Temple and Schur bounds for Fe₄ as an open chain of 4

All 4 sites are Fe³⁺ (s = 5/2). H = Σ J Sᵢ·Sⱼ over 3 bonds (model values, cm⁻¹):
J = 80 on 1–2
J = 60 on 3–4
J = 10 on 2–3
Bound E(S), the lowest energy of total spin S, and find the ground state's spin.

Bounds are rounded outwards (lower ones down, upper ones up), and the squared elements w and the terms of Schur's sum are rounded up. Errors and differences come from the printed numbers.

With S(…) summing spins, H is H₀ = 80 S₁·S₂ + 60 S₃·S₄ plus V = 10 S₂·S₃. If S(1,2) and S(3,4) have spins a and b, H₀ has Kambe's levels ε = 40 a(a+1) + 30 b(b+1) − 1225. Also 10 S₂·S₃ ≥ −10×(5/2)×(5/2 + 1) = −87.5.

By Weyl, a sector's nth level is at least its nth ε − 87.5; ρ is this bound for n = 2. Its first Kambe state has ⟨H⟩ = η ≥ E, where each bond of V adds J × projection factors × the dot product of the groups it joins. V's squared elements w to other states follow from 6j symbols, and only nonzero ones are listed. Temple gives E ≥ η − Σw/(ρ − η) if η < ρ. The Schur complement gives E ≥ L if L < ρ and Σ w/(ε − 87.5 − L) ≤ η − L.

S = 0, 6 multiplets: (a, b) = (0, 0) at ε = −1225, (1, 1) at −1085, (2, 2) at −805, (3, 3) at −385, …
  η = −1225 + 0 = −1225, and ρ = −1172.5.
  To (1, 1) at −1085: w = 10²×1225/48 < 2553
  Temple: E ≥ −1225 − 2553/52.5 ≥ −1273.7.
  Schur: L = −1255.7 works, as 2553/83.2 ≤ 30.69 ≤ 30.7.

S = 1, 15 multiplets: (a, b) = (0, 1) at ε = −1165, (1, 0) at −1145, (1, 1) at −1085, (1, 2) at −965, …
  η = −1165 + 0 = −1165, and ρ = −1232.5.
  To (1, 0) at −1145: w = 10²×1225/144 < 850.7
  To (1, 1) at −1085: w = 10²×35/24 < 145.9
  To (1, 2) at −965: w = 10²×140/9 < 1556
  Temple fails, as η ≥ ρ.
  Schur: L = −1244.8 works, as 850.7/12.3 + 145.9/72.3 + 1556/192.3 ≤ 69.17 + 2.02 + 8.1 = 79.29 ≤ 79.8.

S = 2, 21 multiplets: (a, b) = (1, 1) at ε = −1085, (0, 2) at −1045, (2, 0) at −985, (1, 2) at −965, …
  η = −1085 + 10×(1/2)×(1/2) = −1082.5, and ρ = −1132.5.
  To (0, 2) at −1045: w = 10²×28/3 < 933.4
  To (2, 0) at −985: w = 10²×28/3 < 933.4
  To (1, 2) at −965: w = 10²×6/5 = 120
  To (2, 1) at −925: w = 10²×6/5 = 120
  To (2, 2) at −805: w = 10²×448/75 < 597.4
  Temple fails, as η ≥ ρ.
  Schur: L = −1150.6 works, as 933.4/18.1 + 933.4/78.1 + 120/98.1 + 120/138.1 + 597.4/258.1 ≤ 51.57 + 11.96 + 1.23 + 0.87 + 2.32 = 67.95 ≤ 68.1.

Diagonalization certifies −1242.2242 ≤ E(0) ≤ −1242.2241. Errors from that upper end, relative to η − E ≈ −1225 + 1242.2241 = 17.2241, with Schur and Ritz keeping the lowest Kambe states exactly:
  Weyl: ≥ −1312.5 (408%)
  Temple: ≥ −1273.7 (183%)
  1 state: ≥ −1255.7 (78%), ≤ −1225 (100%)
  2 states: ≥ −1242.311 (0.50%), ≤ −1241.81 (2.4%)
  3 states: ≥ −1242.2244 (<0.01%), ≤ −1242.2227 (<0.01%)
Second-order perturbation theory, −1225 − 2553/140 ≈ −1243.2, is too low by 5.7% of η − E.

For other spins Weyl gives E(3) ≥ −1052.5 from (1, 2), E(4) ≥ −892.5 from (2, 2), E(5) ≥ −712.5 from (2, 3), and no less for the rest. That leaves S = 0 and 1 open. With every sector diagonalized, E(0) ≤ −1242.2241 and any other spin has E ≥ −1194.91, so 0 is lowest, by at least 47.3141 cm⁻¹.